Raising a lower bound a few operators at a time: 6 electrons in 5 orbitals of [H₃C···H···SCH₃]⁻ with H1 1.78 Å from C2 and 1.37 Å from S

The reacting complex [H₃C···H···SCH₃]⁻, with H1 1.78 Å from C2 and 1.37 Å from S, in a straight line. Bond lengths in Å: S–C7 1.82. We keep 6 electrons in 5 localized RHF/def2-SVP orbitals, and freeze the other 30. Filled in the mean field: 1 = σ(S–C7), 2 = σ(H1–S), 3 = sp(S). Empty: 4 = σ*(S–C7), 5 = σ*(C2–H1–S).

Let a_p and b_p remove an up and a down electron from orbital p, and E_pq = a_p†a_q + b_p†b_q. Then H = Σ h_pq E_pq + ½ Σ (pq|rs) (E_pq E_rs − δ_qr E_ps) is defined by these rounded integrals, with h_pq = h_qp and (pq|rs) = (qp|rs) = (rs|pq). Any others are set to zero. That can drop small repulsion integrals, apart from their mean field, which we add to h. With that and the rounding, this H is only a model of the active space. Energies are in millihartree.
h11 = −2480, h22 = −2522, h33 = −2422, h44 = −1783, h55 = −1441, h12 = −143, h13 = −177, h14 = −237, h15 = −31, h23 = −204, h24 = −63, h25 = −222, h34 = −69, h35 = −69, h45 = 22
(11|11) = 603, (11|22) = 361, (11|33) = 358, (11|44) = 517, (11|55) = 305, (22|22) = 631, (22|33) = 374, (22|44) = 362, (22|55) = 521, (33|33) = 570, (33|44) = 378, (33|55) = 327, (44|44) = 494, (44|55) = 305, (55|55) = 539
(12|12) = 17, (13|13) = 20, (14|14) = 127, (23|23) = 20, (24|24) = 21, (25|25) = 111, (34|34) = 43, (35|35) = 29, (45|45) = 11
(11|12) = 29, (11|13) = 32, (11|14) = −42, (11|24) = 30, (11|25) = 52, (11|34) = 59, (11|45) = 17, (22|12) = 10, (22|14) = 73, (22|15) = 22, (22|23) = 31, (22|24) = 18, (22|25) = −17, (22|34) = −12, (22|35) = 53, (33|12) = −10, (33|14) = 88, (33|15) = −13, (33|24) = −15, (33|25) = 77, (33|34) = −11, (33|35) = −22, (33|45) = −22, (44|12) = 16, (44|13) = 16, (44|14) = −38, (44|24) = 17, (44|25) = 54, (44|34) = 36, (55|14) = 54, (55|15) = 19, (55|23) = 10, (55|25) = −85, (55|35) = 42
(12|24) = 17, (12|45) = 11, (13|14) = 13, (13|23) = −10, (13|34) = 26, (13|35) = −12, (14|25) = 22, (14|34) = −10, (15|24) = 10, (23|25) = 14, (23|34) = −16, (23|35) = 19, (24|34) = 12, (24|45) = 13, (25|35) = −12, (34|35) = −17

E₀ is the lowest energy of this finite-basis H for N↑ = 3 up and N↓ = 3 down electrons. Write u_p = a_p†a_p and d_p = b_p†b_p for the occupations. ⟨H⟩ is linear in the moments, the expectation values of normal-ordered products, which make up the reduced density matrices (RDMs). As H is real, we can take the state to be real, so that a product and its adjoint have the same moment. We also average every state over exchanging up and down, so that ⟨d1⟩ = ⟨u1⟩ and so on. Minimizing ⟨H⟩ over all values of the moments that meet a chosen set of necessary conditions is a semidefinite program, and gives a lower bound (the variational 2-RDM method, or bootstrap).

The N-representability conditions that we impose are:
- Sum rules: ⟨(N↑ − 3)X⟩ = ⟨(N↓ − 3)X⟩ = 0, where X is 1, a_p†a_q or b_p†b_q.
- Box bounds: a product of occupations has a moment between 0 and 1, and any other moment is within ±0.5.
- ⟨A†A⟩ ≥ 0 for each single operator A that is a product of one or two creators or annihilators.
- The square O†O has ⟨O†O⟩ ≥ 0 for every real combination O of the operators in a chosen basis, so that their moment matrix ⟨A†B⟩ is positive semidefinite. It has a block for each way of changing N↑ and N↓, up to exchanging them: a†a (with b†b and 1), a†b, aa, ba, a†a†, a†b†, a and a†. Complete blocks give the P (pair), Q (hole pair) and G (particle–hole) conditions.

This H is small enough to diagonalize, so we do that first. To make a trial state, we take the main kets of the exact lowest state, and optimize and round their amplitudes. This trial state, which we don't normalize, gives an upper bound. In its kets, pq creates the singlet pair a_p†b_q† + a_q†b_p†, and pp creates a_p†b_p†.
ψ = 500|11 22 33⟩ − 50|22 33 44⟩ − 35|11 33 55⟩ − 14|11 22 44⟩ − 10|13 22 44⟩ − 8|11 22 55⟩ − 7|11 23 55⟩ + 6|11 22 45⟩ − 5|11 33 44⟩ + 5|12 33 45⟩ − 3|11 25 33⟩ − 3|12 33 44⟩ + 3|33 44 55⟩ + 2|11 23 44⟩ − 2|12 33 55⟩ − 2|14 25 33⟩
Its energy is U ≈ −8810.347, and its correlation energy, counted from its first ket, is 24. The orbitals hold 1.98, 1.99, 2.00, 0.02 and 0.01 electrons. By the gap we mean U minus the lower bound, and by a gain or loss a rise or fall of the lower bound. We also solve with complete blocks beforehand, and use that bound and E₀ to judge our progress and decide when to stop.

We start from the 109 operators that come nearest to annihilating ψ, and add 5 by a quick search that, after each solve, takes the candidate with the highest estimated gain per operator. That gives this basis:
Block a†a: all but the constant, u1, u2, u3, a4†a1, a4†a2, a5†a1, a5†a3, d1, d2, d3, b4†b1, b4†b2, b4†b3, b5†b1, b5†b2 and b5†b3
Block a†b: all but a4†b2, a4†b3, a5†b1, a5†b2 and a5†b3
Block aa: all but a2a1, a3a1 and a3a2
Block ba: all but b1a1, b2a1, b3a1, b1a2, b2a2, b3a2, b1a3, b2a3 and b3a3
Block a†a†: all but a4†a5†
Block a†b†: all but a4†b5† and a5†b4†
Block a: a4, a5
Block a†: a1†, a2†, a3†
The bound is then −8826.23.

At each step we look for single operators or small groups that would rule out the current minimizer, and shortlist them, mainly by cheap estimates that use ψ. We try each candidate by solving again, and keep the one that raises the bound most per operator. Those that we show or work through are picked afterwards: the winner, and a sample that favours large gains and violations. Choices are made before rounding, and ties or very near ties are broken arbitrarily. Gains, losses and computed bounds follow from the rounded gaps, so a very small gain or loss shows as zero. Moments, matrix entries, weights and other diagnostics are each rounded from unrounded values, so they can disagree in the last digits, or show as zero when small. Numbers are computed in floating point unless they are called proved. Proved bounds are rounded outwards, and the windows between them come from the printed numbers, as do percentages. By the minimizer we mean the optimal moments, taken near their analytic centre if they aren't unique.

The dual solution is a certificate: it writes ⟨H⟩ as the bound plus nonnegative terms, such as weighted squares. A term's slack is its value in ψ, so the slacks add up to the gap and show where the bound, or ψ, falls short. In a tight certificate, an operator's square can therefore have a large weight only if the operator nearly annihilates ψ. A certificate's split into squares isn't unique, so squares that we quote in different places can come from different splits.

Step 1. The gap is 15.88. We try 29 candidates.
Slack in each block or other part of the certificate, leaving out any that rounds to zero: a†a 9.5, a†b 3.0, ba 1.1, a†a† 0.3, a†b† 2.0.
Terms with most slack, taking at most one from each block: the square of b2†b5 + 0.69 b1†b4 + 0.38 a1†a4 − 0.31 a2†a5 + … with weight 348 has 6.6; the square of a1†b4 + 0.39 a2†b5 + 0.27 a4†b4 + 0.24 a2†b2 + … with weight 307 has 1.8.
The off-diagonal moments that lower the minimizer's energy most, relative to ψ, are ⟨a1†b2†b5a4⟩ = −0.12 (−0.01 in ψ; coefficient 88 in ⟨H⟩, counting every term with this moment), ⟨a1†b1†b4a4⟩ = −0.128 (−0.099 in ψ; coefficient 254 in ⟨H⟩), ⟨a2†a5⟩ = 0.002 (−0.005 in ψ; coefficient −888 in ⟨H⟩) and ⟨a1†a4⟩ = 0.007 (0.000 in ψ; coefficient −948 in ⟨H⟩).
As a check, we then solve for each operator not yet in block a†a, with these gains: the constant → 0.01; u1 → 0.02; u2 → 0.02; u3 → 0.02; a4†a1 → 5.50; a4†a2 → 0.87; a5†a1 → 0.93; a5†a3 → 0.98; d1 → 0.02; d2 → 0.02; d3 → 0.02; b4†b1 → 1.26; b4†b2 → 0.65; b4†b3 → 0.04; b5†b1 → 0.71; b5†b2 → 0.37; b5†b3 → 0.04.
And for each not yet in block a†b: a4†b2 → 2.88; a4†b3 → 0.37; a5†b1 → 2.50; a5†b2 → 1.25; a5†b3 → 0.32.
And for each not yet in block ba: b1a1 → 1.92; b2a1 → 0.15; b3a1 → 0.01; b1a2 → 0.15; b2a2 → 2.29; b3a2 → 0.07; b1a3 → 0.01; b2a3 → 0.07; b3a3 → 0.34.
And for each not yet in block a†a†: a4†a5† → 0.07.
And for each not yet in block a†b†: a4†b5† → 5.62; a5†b4† → 5.62.
The best of these is also the best of our candidates. We keep a4†b5†, which puts a pair into σ*(S–C7) and σ*(C2–H1–S).

If a square averages to −v at the minimizer, forcing it up to zero should raise the bound by about kv²/2, where k is its stiffness. A new operator often gains more than that, since it allows other squares too. One extra solve gives the stiffness of every square: 1/k = gᵀ(∇²Φ)⁻¹g, where g is the gradient of that average with respect to the independent moments, and Φ = −μ Σ log det is the interior-point solver's barrier, summed over the blocks and scalar inequalities, at the central path's point with μ = gap/200.

Step 2. The gap is 10.26. We try 28 candidates, and show 9.
(a) The minimizer has ⟨a1†b2†b5a4⟩ = −0.06 (−0.01 in ψ; coefficient 88 in ⟨H⟩). For A = b1†b4, B = b2†b5, C = a4†a1 and D = a5†a2,
⟨A†A⟩ = ⟨u4⟩ − ⟨u1u4⟩ = 0.014
⟨A†B⟩ = −⟨a1†a5†a4a2⟩ = 0.0044, ⟨B†B⟩ = ⟨u5⟩ − ⟨u2u5⟩ = 0.010
⟨A†C⟩ = ⟨a1†b1†b4a4⟩ = −0.116, ⟨B†C⟩ = ⟨a1†b2†b5a4⟩ = −0.056, ⟨C†C⟩ = ⟨u1⟩ − ⟨u1u4⟩ = 0.98
⟨A†D⟩ = ⟨a1†b2†b5a4⟩ = −0.056, ⟨B†D⟩ = ⟨a2†b2†b5a5⟩ = −0.089, ⟨C†D⟩ = −⟨a1†a5†a4a2⟩ = 0.00, ⟨D†D⟩ = ⟨u2⟩ − ⟨u2u5⟩ = 0.99
So O = A + 0.9B + 0.2C + 0.1D has ⟨O†O⟩ = −0.015, against 0.0089 in ψ.
Adding a4†a1 would give the enlarged matrix the lowest eigenvalue −0.013, whose eigenvector's square has stiffness 19000, which suggests a gain of 1.6. It gains 3.02.
(b) The minimizer has ⟨a2†b2†b5a5⟩ = −0.089 (−0.069 in ψ; coefficient 222 in ⟨H⟩), ⟨u5d5⟩ = 0.0040 (0.0055 in ψ) and ⟨u2d2⟩ = 0.99. For O = b5a5 + 0.1 b2a2,
⟨O†O⟩ = ⟨u5d5⟩ + 0.01⟨u2d2⟩ + 0.2⟨a2†b2†b5a5⟩ = 0.0040 + 0.0099 − 0.0178 = −0.0039, against 0.0016 in ψ.
Adding b2a2 would give eigenvalue −0.0050 and stiffness 54000, so we expect 0.68. It gains 0.93.
Gains from other candidates: a5†a3 → 0.44; b4†b1 → 1.83; b4†b2 → 0.18; a4†b2 → 0.11; a4†b3 → 0.21; a5†b2 → 0.64; a5†b4† → 1.27.
We keep a4†a1, which moves an electron from σ(S–C7) to σ*(S–C7). To see why b1†b4 and a4†a1 go together, note that b1†b4|22 33 44⟩ = a4†a1|11 22 33⟩. These kets have amplitudes −50 and 500 in ψ, so they cancel in b1†b4 + 0.1 a4†a1. Its square averages to 0.00065 in ψ, against 0.010 for b1†b4 alone. The new certificate has a4†a1 in the square of b1†b4 + 0.24 a2†a5 + 0.22 b2†b5 + 0.13 a4†a1 + …, with weight 633, and its cross terms with a4†a1 supply 160 of the coefficient 254 of ⟨a1†b1†b4a4⟩ in ⟨H⟩.

Step 3. The gap is 7.24. We try 27 candidates, and show 10.
Slack by part: a†a 2.4, a†b 2.1, ba 0.4, a†a† 0.2, a†b† 2.1.
Terms with most slack: the square of a4†b5 + 0.53 a1†b2 + 0.52 a2†b2 − 0.28 a1†b5 + … with weight 247 has 1.9; the square of b1†b4 + 0.98 b2†b5 + 0.33 a2†a5 − 0.28 u5 + … with weight 248 has 1.4.
(a) The minimizer has ⟨a2†b2†b5a5⟩ = −0.095 (−0.069 in ψ; coefficient 222 in ⟨H⟩), ⟨u5d5⟩ = 0.0029 (0.0055 in ψ) and ⟨u2d2⟩ = 0.99. For O = b5a5 + 0.1 b2a2,
⟨O†O⟩ = ⟨u5d5⟩ + 0.01⟨u2d2⟩ + 0.2⟨a2†b2†b5a5⟩ = 0.0029 + 0.0099 − 0.0190 = −0.0062, against 0.0016 in ψ.
Adding b2a2 would give eigenvalue −0.0071 and stiffness 51000, so we expect 1.3. It gains 1.48.
(b) The minimizer has ⟨a1†a2†a5a4⟩ = −0.05 (0.00 in ψ; coefficient 48 in ⟨H⟩) and ⟨u1u2⟩ = 0.980 (0.984 in ψ). For A = a1†a2† and B = a4†a5†,
⟨A†A⟩ = 1 − ⟨u1⟩ − ⟨u2⟩ + ⟨u1u2⟩ = 0.00259
⟨A†B⟩ = ⟨a1†a2†a5a4⟩ = −0.0531, ⟨B†B⟩ = 1 − ⟨u4⟩ − ⟨u5⟩ + ⟨u4u5⟩ = 0.98
So O = A + 0.05B has ⟨O†O⟩ = −0.00027, against 0.0021 in ψ.
Adding a4†a5† would give eigenvalue −0.00072 and stiffness 77000, so we expect 0.02. It gains 0.06.
(c) The minimizer has ⟨u1d2⟩ = 0.979 (0.984 in ψ) and ⟨a1†b2†b4a5⟩ = −0.038 (−0.010 in ψ; coefficient 40 in ⟨H⟩). For A = a1†b2†, B = a2†b1†, C = a4†b5† and D = a5†b4†,
⟨A†A⟩ = 1 − ⟨u1⟩ − ⟨u2⟩ + ⟨u1d2⟩ = 0.0020
⟨A†B⟩ = ⟨a1†b2†b1a2⟩ = 0.0005, ⟨B†B⟩ = 1 − ⟨u1⟩ − ⟨u2⟩ + ⟨u1d2⟩ = 0.0020
⟨A†C⟩ = ⟨a1†b2†b5a4⟩ = −0.026, ⟨B†C⟩ = ⟨a1†b2†b4a5⟩ = −0.038, ⟨C†C⟩ = 1 − ⟨u4⟩ − ⟨u5⟩ + ⟨u4d5⟩ = 0.98
⟨A†D⟩ = ⟨a1†b2†b4a5⟩ = −0.038, ⟨B†D⟩ = ⟨a1†b2†b5a4⟩ = −0.026, ⟨C†D⟩ = ⟨a4†b5†b4a5⟩ = 0.00, ⟨D†D⟩ = 1 − ⟨u4⟩ − ⟨u5⟩ + ⟨u4d5⟩ = 0.98
So O = A + B + 0.06C + 0.06D has ⟨O†O⟩ = −0.0033, against 0.0028 in ψ.
Adding a5†b4† would give eigenvalue −0.0025 and stiffness 260000, so we expect 0.81. It gains 0.92.
Gains from other candidates: a4†a2 → 0.18; b4†b1 → 1.09; b5†b2 → 1.07; a4†b3 → 0.08; a5†b2 → 0.23; a5†b3 → 0.02; b3a3 → 0.05.
We keep b2a2, which takes a pair from σ(H1–S). Note that b5a5|11 33 55⟩ = b2a2|11 22 33⟩. These kets have amplitudes −35 and 500 in ψ, so they cancel in b5a5 + 0.07 b2a2. Its square averages to 0.00068 in ψ, against 0.0055 for b5a5 alone. The new certificate has b2a2 in the square of b5a5 − 0.38 b5a2 − 0.38 b2a5 + 0.08 b2a2 + …, with weight 327, and its cross terms with b2a2 supply 55 of the coefficient 222 of ⟨a2†b2†b5a5⟩ in ⟨H⟩.

Step 4. The gap is 5.76. We try 26 candidates, and show 7.
(a) The minimizer has ⟨a1†a2†a5a4⟩ = −0.06 (0.00 in ψ; coefficient 48 in ⟨H⟩). For A = a2†a5, B = b1†b4, C = a4†a1 and D = b5†b2,
⟨A†A⟩ = ⟨u5⟩ − ⟨u2u5⟩ = 0.009
⟨A†B⟩ = ⟨a1†b5†b2a4⟩ = 0.0046, ⟨B†B⟩ = ⟨u4⟩ − ⟨u1u4⟩ = 0.011
⟨A†C⟩ = ⟨a1†a2†a5a4⟩ = −0.058, ⟨B†C⟩ = ⟨a1†b1†b4a4⟩ = −0.098, ⟨C†C⟩ = ⟨u1⟩ − ⟨u1u4⟩ = 0.99
⟨A†D⟩ = ⟨a2†b2†b5a5⟩ = −0.086, ⟨B†D⟩ = ⟨a1†a2†a5a4⟩ = −0.058, ⟨C†D⟩ = ⟨a1†b5†b2a4⟩ = 0.00, ⟨D†D⟩ = ⟨u2⟩ − ⟨u2u5⟩ = 0.99
So O = A + B + 0.2C + 0.14D has ⟨O†O⟩ = −0.015, against 0.015 in ψ.
Adding b5†b2 would give eigenvalue −0.0091 and stiffness 25000, so we expect 1.0. It gains 1.32.
(b) The minimizer has ⟨a1†a2†a5a4⟩ = −0.06 (0.00 in ψ; coefficient 48 in ⟨H⟩) and ⟨a2†b2†b5a5⟩ = −0.086 (−0.069 in ψ; coefficient 222 in ⟨H⟩). For A = b2†b5, B = a5†a2 and C = b4†b1,
⟨A†A⟩ = ⟨u5⟩ − ⟨u2u5⟩ = 0.0086
⟨A†B⟩ = ⟨a2†b2†b5a5⟩ = −0.086, ⟨B†B⟩ = ⟨u2⟩ − ⟨u2u5⟩ = 0.99
⟨A†C⟩ = ⟨a1†a2†a5a4⟩ = −0.058, ⟨B†C⟩ = ⟨a1†b5†b2a4⟩ = 0.00, ⟨C†C⟩ = ⟨u1⟩ − ⟨u1u4⟩ = 0.99
So O = A + 0.1B + 0.06C has ⟨O†O⟩ = −0.0021, against 0.0045 in ψ.
Adding b4†b1 would give eigenvalue −0.0088 and stiffness 26000, so we expect 1.0. It gains 1.30.
Gains from other candidates: a5†a1 → 0.26; b4†b2 → 0.34; b1a1 → 0.35; b2a3 → 0.14; a5†b4† → 0.65.
We keep b5†b2, which moves an electron from σ(H1–S) to σ*(C2–H1–S). Note that a2†a5|11 33 55⟩ = b5†b2|11 22 33⟩. These kets have amplitudes −35 and 500 in ψ, so they cancel in a2†a5 + 0.07 b5†b2. Its square averages to 0.00046 in ψ, against 0.0053 for a2†a5 alone.

Step 5. The gap is 4.44. We try 29 candidates.
Slack by part: a†a 1.28, a†b 0.72, ba 0.57, a†a† 0.23, a†b† 1.64.
Terms with most slack: the square of a3†b3† − 0.46 a2†b1† + 0.26 a2†b2† − 0.15 a2†b4† + … with weight 638 has 1.0; the square of b1†b4 + 0.25 b2†b5 + 0.21 a2†a5 − 0.2 u4 + … with weight 444 has 0.5.
Off the diagonal, the energy is lowered most by ⟨a1†a4⟩ = 0.0034 (0.0001 in ψ; coefficient −948 in ⟨H⟩), ⟨a2†b2†b5a5⟩ = −0.078 (−0.069 in ψ; coefficient 222 in ⟨H⟩), ⟨a1†b2†b4a5⟩ = −0.05 (−0.01 in ψ; coefficient 40 in ⟨H⟩) and ⟨a1†b2†b5a4⟩ = −0.027 (−0.014 in ψ; coefficient 88 in ⟨H⟩).
As a check, we then solve for each operator not yet in block a†a, with these gains: the constant → 0.01; u1 → 0.02; u2 → 0.01; u3 → 0.01; a4†a2 → 0.13; a5†a1 → 0.16; a5†a3 → 0.47; d1 → 0.02; d2 → 0.01; d3 → 0.01; b4†b1 → 0.11; b4†b2 → 0.08; b4†b3 → 0.01; b5†b1 → 0.04; b5†b3 → 0.18.
And for each not yet in block a†b: a4†b2 → 0.06; a4†b3 → 0.33; a5†b1 → 0.01; a5†b2 → 0.66; a5†b3 → 0.08.
And for each not yet in block ba: b1a1 → 0.46; b2a1 → 0.01; b3a1 → 0.00; b1a2 → 0.01; b3a2 → 0.19; b1a3 → 0.00; b2a3 → 0.19; b3a3 → 0.31.
And for each not yet in block a†a†: a4†a5† → 0.01.
And for each not yet in block a†b†: a5†b4† → 0.63.
The best of these is also the best of our candidates. We keep a5†b2, which moves an electron from σ(H1–S) to σ*(C2–H1–S) and flips its spin. Note that a2†b5|11 33 55⟩ = −a5†b2|11 22 33⟩. These kets have amplitudes −35 and 500 in ψ, so they cancel in a2†b5 − 0.07 a5†b2. Its square averages to 0.00032 in ψ, against 0.0052 for a2†b5 alone.

Step 6. The gap is 3.78. We try 29 candidates, and show 7.
add | lowest eigenvector of the enlarged matrix | eigenvalue −v | eigenvector's square in ψ | k | kv²/2 | gain
u1, u2 | 0.5 u1 − 0.5 u2 − 0.3 u5 + 0.3 u4 + … | −0.0027 | 0.00093 | 130000 | 0.47 | 0.84
u3 | 0.6 b2†b5 + 0.6 a2†a5 − 0.3 b1†b4 + 0.01 u3 + … | −0.00010 | 0.00062 | 840000 | <0.01 | 0.02
a5†a3 | 0.6 b3†b5 − 0.5 b2†b5 − 0.5 b3†b4 + 0.04 a5†a3 + … | −0.0017 | 0.00084 | 340000 | 0.49 | 0.64
b4†b2 | 0.5 a1†a5 + 0.4 a3†a5 + 0.3 a3†a4 + 0.023 b4†b2 + … | −0.00023 | 0.00089 | 370000 | 0.01 | 0.03
a4†b3 | 0.7 a3†b4 − 0.5 a1†b4 + 0.2 a2†b4 − 0.04 a4†b3 + … | −0.0016 | 0.00046 | 230000 | 0.29 | 0.37
b1a1 | 0.9 b4a4 − 0.2 b4a1 − 0.2 b1a4 + 0.1 b1a1 + … | −0.0038 | 0.0015 | 54000 | 0.39 | 0.45
a5†b4† | 0.6 a3†b3† − 0.5 a1†b2† − 0.5 a2†b1† − 0.04 a5†b4† + … | −0.0019 | 0.0015 | 240000 | 0.43 | 0.58
We keep a5†a3, which moves an electron from sp(S) to σ*(C2–H1–S).

Step 7. The gap is 3.14. We try 29 candidates, and show 10.
Slack by part: a†a 1.01, a†b 0.45, ba 0.52, a†a† 0.22, a†b† 0.94.
Terms with most slack: the square of b5a5 − 0.35 b5a2 − 0.35 b2a5 + 0.09 b5a3 + … with weight 462 has 0.40; the square of b1†b4 + 0.47 b2†b5 + 0.35 a3†a1 + 0.34 a2†a5 + … with weight 264 has 0.38.
add | eigenvector | −v | in ψ | k | kv²/2 | gain
u1, u2 | 0.5 u1 − 0.5 u2 − 0.3 u5 + 0.3 u4 + … | −0.0023 | 0.00089 | 140000 | 0.37 | 0.81
u1, d2 | 0.5 u1 − 0.5 d2 + 0.4 u4 − 0.3 d5 + … | −0.0024 | 0.00079 | 130000 | 0.37 | 0.88
u2, d1 | 0.5 d1 − 0.5 u2 − 0.3 u5 + 0.3 d4 + … | −0.0024 | 0.00077 | 130000 | 0.37 | 0.91
u2, d1, d2 | 0.5 d1 − 0.3 d5 + 0.3 u4 − 0.3 u5 + … | −0.0027 | 0.00084 | 100000 | 0.36 | 0.95
b5†b1 | 0.4 a2†a4 − 0.4 a2†a5 − 0.4 a1†a5 + 0.018 b5†b1 + … | −0.00013 | 0.0010 | 470000 | <0.01 | 0.02
a4†b3 | 0.8 a3†b4 − 0.5 a1†b4 − 0.2 a4†b4 − 0.04 a4†b3 + … | −0.0016 | 0.00048 | 210000 | 0.27 | 0.32
a5†b1 | 0.7 a2†b4 − 0.3 a1†b5 − 0.3 a4†b5 − 0.023 a5†b1 + … | −0.00029 | 0.00094 | 300000 | 0.01 | 0.03
b1a1 | 0.9 b4a4 + 0.2 b5a2 + 0.2 b2a5 + 0.09 b1a1 + … | −0.0038 | 0.0015 | 64000 | 0.46 | 0.46
b3a3 | 0.9 b5a5 + 0.3 b4a4 + 0.1 b5a2 + 0.04 b3a3 + … | −0.0011 | 0.0018 | 210000 | 0.13 | 0.26
a5†b4† | 0.6 a1†b2† + 0.6 a2†b1† − 0.5 a3†b3† + 0.04 a5†b4† + … | −0.0013 | 0.0010 | 190000 | 0.16 | 0.29
We keep b1a1, which takes a pair from σ(S–C7). Note that b4a4|22 33 44⟩ = b1a1|11 22 33⟩. These kets have amplitudes −50 and 500 in ψ, so they cancel in b4a4 + 0.1 b1a1. Its square averages to 0.0018 in ψ, against 0.012 for b4a4 alone. The new certificate has b1a1 in the square of b4a4 − 0.45 b4a1 − 0.45 b1a4 + 0.1 b1a1 + …, with weight 135, and its cross terms with b1a1 supply −26 of the coefficient −168 of ⟨d1a1†a4⟩ in ⟨H⟩.

Step 8. The gap is 2.682. We try 30 candidates, and show 9.
(a) The minimizer has ⟨a2†b2†b5a5⟩ = −0.0737 (−0.069 in ψ; coefficient 222 in ⟨H⟩), ⟨a3†b3†b5a5⟩ = −0.0239 (−0.016 in ψ; coefficient 58 in ⟨H⟩), ⟨a4†b4†b5a5⟩ = 0.0001 (0.0011 in ψ; coefficient 22 in ⟨H⟩), ⟨u2d2⟩ = 0.992, ⟨u3d3⟩ = 1.00, ⟨u4d4⟩ = 0.011, ⟨u5d5⟩ = 0.00577, ⟨a2†b2†b3a3⟩ = 0.00, ⟨a2†b2†b4a4⟩ = −0.016 and ⟨a3†b3†b4a4⟩ = −0.034. For O = b5a5 + 0.2 b4a4 + 0.08 b2a2 + 0.03 b3a3,
⟨O†O⟩ = ⟨u5d5⟩ + 0.04⟨u4d4⟩ + 0.0064⟨u2d2⟩ + 0.0009⟨u3d3⟩ + 0.4⟨a4†b4†b5a5⟩ + 0.16⟨a2†b2†b5a5⟩ + 0.06⟨a3†b3†b5a5⟩ + 0.032⟨a2†b2†b4a4⟩ + 0.012⟨a3†b3†b4a4⟩ + 0.0048⟨a2†b2†b3a3⟩ = 0.01346 (diagonal) − 0.01411 (cross terms) = −0.00065, against 0.0010 in ψ.
Adding b3a3 would give eigenvalue −0.0015 and stiffness 220000, so we expect 0.25. It gains 0.298.
(b) The minimizer has ⟨a2†b2†b5a5⟩ = −0.07371 (−0.069 in ψ; coefficient 222 in ⟨H⟩), ⟨a2†b3†b5a5⟩ = 0.0188 (0.014 in ψ; coefficient −48 in ⟨H⟩), ⟨u2d3⟩ = 0.99, ⟨u5d5⟩ = 0.005771 and ⟨d2a2†a3⟩ = 0.000. For O = b5a5 + 0.074 b2a2 − 0.02 b2a3,
⟨O†O⟩ = ⟨u5d5⟩ + 0.005476⟨u2d2⟩ + 0.0004⟨u2d3⟩ + 0.148⟨a2†b2†b5a5⟩ − 0.04⟨a2†b3†b5a5⟩ − 0.00296⟨d2a2†a3⟩ = 0.005771 + 0.005432 + 0.000396 − 0.010909 − 0.000752 + 0.000000 = −0.000062, against 0.00054 in ψ.
Adding b2a3 would give eigenvalue −0.00026 and stiffness 1400000, so we expect 0.047. It gains 0.085.
Gains from other candidates: u1 and d2 → 0.442; u2 and d1 → 0.475; d3 → 0.076; b4†b2 → 0.043; a4†b2, a4†b3 and a5†b1 → 0.216; a5†b3 → 0.102; a5†b4† → 0.261.
We keep b3a3, which takes a pair from sp(S).

Step 9. The gap is 2.384. We try 30 candidates, and show 11.
(a) The minimizer has ⟨u1u5⟩ = 0.0066 (0.0058 in ψ) and ⟨a1†b2†b4a5⟩ = −0.025 (−0.010 in ψ; coefficient 40 in ⟨H⟩). For A = b1†b5, B = a1†a5 and C = a4†a2,
⟨A†A⟩ = ⟨u5⟩ − ⟨u1u5⟩ = 0.00067
⟨A†B⟩ = ⟨a1†b5†b1a5⟩ = 0.00017, ⟨B†B⟩ = ⟨u5⟩ − ⟨u1u5⟩ = 0.00067
⟨A†C⟩ = ⟨a1†b2†b4a5⟩ = −0.0245, ⟨B†C⟩ = −⟨a1†a2†a5a4⟩ = 0.0090, ⟨C†C⟩ = ⟨u2⟩ − ⟨u2u4⟩ = 0.98
So O = A − 0.5B + 0.03C has ⟨O†O⟩ = −0.00019, against 0.00046 in ψ.
Adding a4†a2 would give eigenvalue −0.00085 and stiffness 170000, so we expect 0.061. It gains 0.183.
(b) The minimizer has ⟨a1†b2†b4a5⟩ = −0.025 (−0.010 in ψ; coefficient 40 in ⟨H⟩) and ⟨a1†b2†b5a4⟩ = −0.021 (−0.014 in ψ; coefficient 88 in ⟨H⟩). For A = a1†b2†, B = a2†b1†, C = a4†b5† and D = a5†b4†,
⟨A†A⟩ = 1 − ⟨u1⟩ − ⟨u2⟩ + ⟨u1d2⟩ = 0.00117
⟨A†B⟩ = ⟨a1†b2†b1a2⟩ = 0.00040, ⟨B†B⟩ = 1 − ⟨u1⟩ − ⟨u2⟩ + ⟨u1d2⟩ = 0.00117
⟨A†C⟩ = ⟨a1†b2†b5a4⟩ = −0.0211, ⟨B†C⟩ = ⟨a1†b2†b4a5⟩ = −0.0245, ⟨C†C⟩ = 1 − ⟨u4⟩ − ⟨u5⟩ + ⟨u4d5⟩ = 0.98
⟨A†D⟩ = ⟨a1†b2†b4a5⟩ = −0.0245, ⟨B†D⟩ = ⟨a1†b2†b5a4⟩ = −0.0211, ⟨C†D⟩ = ⟨a4†b5†b4a5⟩ = 0.00, ⟨D†D⟩ = 1 − ⟨u4⟩ − ⟨u5⟩ + ⟨u4d5⟩ = 0.98
So O = A + B + 0.05C + 0.05D has ⟨O†O⟩ = −0.0011, against 0.0016 in ψ.
Adding a5†b4† would give eigenvalue −0.0012 and stiffness 170000, so we expect 0.12. It gains 0.255.
Gains from other candidates: d1 → 0.081; b4†b1, b4†b2 and b4†b3 → 0.271; a4†b2, a4†b3 and a5†b3 → 0.306; a5†b3 → 0.109; b3a1 and b1a3 → 0.141; b1a2 → 0.029; b3a2 and b2a3 → 0.172; b1a3 → 0.075; b2a3 → 0.092.
We keep a5†b4†, which puts a pair into σ*(S–C7) and σ*(C2–H1–S).

Step 10. The gap is 2.129. We try 30 candidates, and show 12.
Slack by part: a†a 0.74, a†b 0.25, ba 0.47, a†a† 0.21, a†b† 0.46.
Terms with most slack: the square of a4†a5 + 0.98 b4†b5 + 0.93 a1†a2 + 0.93 b1†b2 + … with weight 33 has 0.38; the square of b5a5 − 0.52 b5a2 − 0.52 b2a5 − 0.48 b4a4 + … with weight 192 has 0.27; the square of a1†a4† − 0.7 a2†a5† + 0.18 a3†a4† + 0.16 a1†a2† + … with weight 416 has 0.15.
The minimizer has ⟨a2†b2†b5a5⟩ = −0.074 (−0.069 in ψ; coefficient 222 in ⟨H⟩) and ⟨a2†b4†b5a3⟩ = 0.0005 (0.0000 in ψ; coefficient 0 in ⟨H⟩). For A = a2†b5, B = a3†b4, C = a5†b2 and D = a5†b3,
⟨A†A⟩ = ⟨u5⟩ − ⟨u2d5⟩ = 0.00623
⟨A†B⟩ = −⟨a2†b4†b5a3⟩ = −0.00054, ⟨B†B⟩ = ⟨u4⟩ − ⟨u3d4⟩ = 0.00163
⟨A†C⟩ = −⟨a2†b2†b5a5⟩ = 0.07417, ⟨B†C⟩ = −⟨a2†b3†b5a4⟩ = 0.0018, ⟨C†C⟩ = ⟨u2⟩ − ⟨u2d5⟩ = 0.993
⟨A†D⟩ = −⟨a2†b3†b5a5⟩ = −0.0184, ⟨B†D⟩ = −⟨a3†b3†b5a4⟩ = −0.0126, ⟨C†D⟩ = ⟨a2†a3⟩ − ⟨d5a2†a3⟩ = 0.000, ⟨D†D⟩ = ⟨u3⟩ − ⟨u3d5⟩ = 0.99
So O = A + 0.6B − 0.08C + 0.03D has ⟨O†O⟩ = −0.00018, against 0.00050 in ψ.
Adding a5†b3 would give eigenvalue −0.00064 and stiffness 420000, so we expect 0.086. It gains 0.129.
Gains from other candidates: u1, d2 and b4†b1 → 0.363; u2 → 0.082; a4†a2 → 0.106; a5†a1 → 0.033; b4†b1 → 0.099; b4†b2 → 0.029; a4†b3 → 0.064; b2a1 → 0.033; b3a1 → 0.067; b1a3 → 0.067; a4†a5† → 0.012.
We keep a5†b3, which moves an electron from sp(S) to σ*(C2–H1–S) and flips its spin.

Step 11. The gap is 2.000. We try 31 candidates, and show 10.
Off the diagonal, the energy is lowered most by ⟨d3a2†a5⟩ = −0.012 (−0.005 in ψ; coefficient 308 in ⟨H⟩), ⟨a1†a4⟩ = 0.0017 (0.0001 in ψ; coefficient −948 in ⟨H⟩) and ⟨u3a2†a5⟩ = −0.012 (−0.005 in ψ; coefficient 232 in ⟨H⟩).
add | eigenvector | −v | in ψ | k | kv²/2 | gain
1 | 0.8 b2†b5 + 0.6 a2†a5 − 0.2 b3†b5 + 0.018 + … | −0.00028 | 0.00030 | 860000 | 0.034 | 0.077
u2, d1 | 0.5 u2 − 0.5 d1 + 0.3 d5 − 0.3 u4 + … | −0.00060 | 0.00031 | 420000 | 0.076 | 0.293
u3 | 0.8 b2†b5 + 0.6 a2†a5 − 0.2 b3†b5 + 0.018 u3 + … | −0.00029 | 0.00031 | 850000 | 0.036 | 0.079
d1 | 0.8 b2†b5 + 0.5 a2†a5 − 0.2 b3†b5 + 0.018 d1 + … | −0.00028 | 0.00030 | 870000 | 0.034 | 0.078
d3 | 0.8 b2†b5 + 0.6 a2†a5 − 0.2 b3†b5 + 0.018 d3 + … | −0.00029 | 0.00031 | 840000 | 0.035 | 0.077
b4†b1 | 0.6 b1†b4 + 0.6 a1†a4 + 0.4 b2†b5 + 0.06 b4†b1 + … | −0.00045 | 0.00038 | 530000 | 0.054 | 0.082
b5†b1 | 0.4 a2†a5 + 0.4 b2†b5 + 0.3 d5 − 0.011 b5†b1 + … | −0.000058 | 0.00045 | 1300000 | 0.002 | 0.011
a4†b3 | 0.5 a3†b4 − 0.5 a1†b4 + 0.5 a2†b5 − 0.03 a4†b3 + … | −0.00048 | 0.000087 | 230000 | 0.026 | 0.049
b2a3 | 0.9 b5a5 − 0.3 b4a4 − 0.2 b2a5 − 0.016 b2a3 + … | −0.00021 | 0.00044 | 1200000 | 0.026 | 0.056
a4†a5† | 0.7 a1†a4† + 0.6 a2†a5† + 0.2 a1†a3† − 0.006 a4†a5† + … | −0.000034 | 0.00010 | 4800000 | 0.003 | 0.009
We keep u2 and d1. The new certificate has u2 in the square of d1 − u2 − 0.91 u5 − 0.52 b1†b4 + …, with weight 196, and its cross terms with u2 supply 202 of the coefficient 292 of ⟨d2a1†a4⟩ in ⟨H⟩.

Step 12. The gap is 1.707. We try 27 candidates, and show 10.
add | eigenvector | −v | in ψ | k | kv²/2 | gain
1 | 0.4 u2 + 0.4 b3†b2 − 0.3 a2†a5 − 0.5 + … | −0.00016 | 0.00049 | 2400000 | 0.031 | 0.083
u3 | 0.3 b3†b2 − 0.3 u3 − 0.3 b2†b5 + 0.3 u2 + … | −0.00029 | 0.00091 | 640000 | 0.027 | 0.084
a4†a2 | 0.6 b1†b4 − 0.4 b3†b4 − 0.4 b3†b5 − 0.024 a4†a2 + … | −0.00037 | 0.00052 | 550000 | 0.038 | 0.069
d3 | 0.3 b3†b2 − 0.3 d3 + 0.3 u2 − 0.3 a2†a5 + … | −0.00027 | 0.00094 | 600000 | 0.022 | 0.074
b4†b1 | 0.6 b1†b4 + 0.6 a1†a4 + 0.4 b2†b5 + 0.06 b4†b1 + … | −0.00040 | 0.00028 | 530000 | 0.042 | 0.076
a4†b3 | 0.5 a1†b4 + 0.5 a3†b5 − 0.4 a3†b4 + 0.03 a4†b3 + … | −0.00054 | 0.000085 | 230000 | 0.034 | 0.047
b2a1 | 0.8 b4a4 + 0.4 b2a5 + 0.2 b5a2 − 0.018 b2a1 + … | −0.00024 | 0.0010 | 460000 | 0.013 | 0.016
b2a1, b1a3 | 0.9 b4a4 + 0.3 b2a5 + 0.2 b5a5 − 0.1 b4a1 + … | −0.00049 | 0.00075 | 580000 | 0.070 | 0.044
b3a1, b1a3 | 0.9 b4a4 + 0.3 b5a5 + 0.1 b5a2 + 0.1 b2a5 + … | −0.00060 | 0.00033 | 500000 | 0.090 | 0.059
a4†a5† | 0.7 a1†a4† + 0.6 a2†a5† + 0.2 a1†a3† − 0.01 a4†a5† + … | −0.000090 | 0.00016 | 1900000 | 0.008 | 0.019
We keep u3, which counts the up electrons in sp(S).

With 13 operators added, the bound is −8811.970 and the gap is 1.623. We stop here, because little is left to gain in this way.

To judge what completing one block would gain, we can add up kv²/2 over the negative eigenvectors that it would have at the last minimizer:
block | lowest eigenvalue | Σ kv²/2 | gain
a†a | −0.00076 | 0.13 | 0.221
a†b | −0.00063 | 0.061 | 0.110
aa | 0.0004 | 0 | 0.000
ba | −0.0010 | 0.22 | 0.168
a†a† | −0.00010 | 0.009 | 0.019
Completing every block, which gives all of P, Q and G, would leave a gap of 1.250. Adding the T1 and T2 conditions as well, ⟨O†O + OO†⟩ ≥ 0 for every cubic O, would leave 0.155.

To see which of the first 11 choices still matter, we take each out of the final basis in turn:
operators | gain when added | loss if removed now
a4†b5† | 5.62 | 0.283
a4†a1 | 3.02 | 4.80
b2a2 | 1.48 | 0.057
b5†b2 | 1.32 | 1.51
a5†b2 | 0.66 | 0.709
a5†a3 | 0.64 | 0.246
b1a1 | 0.46 | 0.033
b3a3 | 0.298 | 0.049
a5†b4† | 0.255 | 0.283
a5†b3 | 0.129 | 0.113
u2, d1 | 0.293 | 0.298

Call an orbital full if it holds over 1.5 electrons in ψ, empty if under 0.5, and otherwise half-full. This is what the bound loses when a whole class of operators is taken out of the basis, leaving aside the constant and any linear operators:
takes electrons from | puts them into | operators | loss
full | full | 24 | 1.56
empty | full | 18 | 30.0
full | empty | 8 | 29.4
empty | empty | 12 | 1.077
empty, full | – | 18 | 0.040
empty, empty | – | 5 | 0.066
full, full | – | 3 | 0.066
– | full, full | 12 | 5.29
– | empty, full | 18 | 0.466
– | empty, empty | 4 | 4.33

A cheaper search takes the candidate with the highest score per operator at each step, without trying the others. Let −v be the lowest eigenvalue that the candidate's block would have at the minimizer, and s the average in ψ of that eigenvector's square. From the same start, each score picks up to 13 operators, and stops sooner if it finds no candidate that fits. These are its picks, and the gap after each:
By the violation v: a4†a1 → 10.38; a5†b2 → 8.39; b5†b2 → 7.13; b1a1 → 5.66; b2a2 → 4.45; a5†a3 → 2.969; b3a3 → 2.667; a4†a2 → 2.338; a4†b5† and a5†b4† → 2.023; a5†b3 → 1.909; a4†b3 → 1.868; b4†b1 → 1.801.
By the relative violation v/(v + s): b2a2 → 13.59; b1a1 → 12.57; a4†a1 → 7.26; a5†b2 → 5.79; a4†b3 → 5.51; b5†b2 → 4.15; b3a3 → 3.52; a5†b3 → 2.677; a5†a3 → 2.419; a4†b2 → 2.231; a5†b1 → 2.133; a4†b5† → 2.017; a5†b4† → 1.852.
By their product v²/(v + s): a4†a1 → 10.38; a5†b2 → 8.39; b1a1 → 7.10; b5†b2 → 5.66; b2a2 → 4.45; a5†a3 → 2.969; b3a3 → 2.667; a4†b5† and a5†b4† → 2.129; a5†b3 → 2.000; a4†b3 → 1.951; a4†b2 → 1.870; b4†b1 → 1.799.
By the estimate kv²/2, capped at gap × v/(v + s): a4†a1 → 10.38; a5†b2 → 8.39; b2a2 → 6.40; a5†a3 → 4.85; b4†b1 → 3.49; b1a1 → 2.953; b3a3 → 2.656; a4†a2 → 2.346; b3a1 → 2.251; a4†b5† → 2.110; b1a3 → 2.031; a5†b4† → 1.862; a5†b3 → 1.777.
The search above left 1.623 after 13 operators.

The sum-of-squares certificate for the conditions that we chose, rounded to rational numbers and verified in exact arithmetic, proves E₀ ≥ −8811.971. These are some of its main squares:
weight | operator | slack
702 | b1†b4 − 0.18 d1 + 0.16 a2†a5 + 0.16 b2†b5 + … | 0.12
455 | a2†b2† + 0.08 a2†b5† + 0.08 a5†b2† + 0.07 a5†b5† + … | 0.09
433 | b2†b5 + 0.51 a2†a5 − 0.39 u2 − 0.33 b3†b5 + … | 0.11
235 | a1†b4 + 0.49 a3†b4 − 0.14 a3†b1 + 0.12 a1†b1 + … | 0.04
226 | u5 + 0.92 u2 − 0.85 d4 − 0.72 d1 + … | 0.19
221 | a1†b1† − 0.19 a1†b4† − 0.19 a4†b1† − 0.19 a1†b3† + … | 0.05
Since b1†b4 puts an electron into the nearly full σ(S–C7), it nearly annihilates ψ, and its square averages to only 0.010 there.

With the trial state, we have proved −8811.971 ≤ E₀ ≤ −8810.347, a window of 1.624, or 6.8% of ψ's correlation energy. Our earlier diagonalization gave E₀ ≈ −8810.502, so the lower bound is off by 1.469 and the upper by 0.155.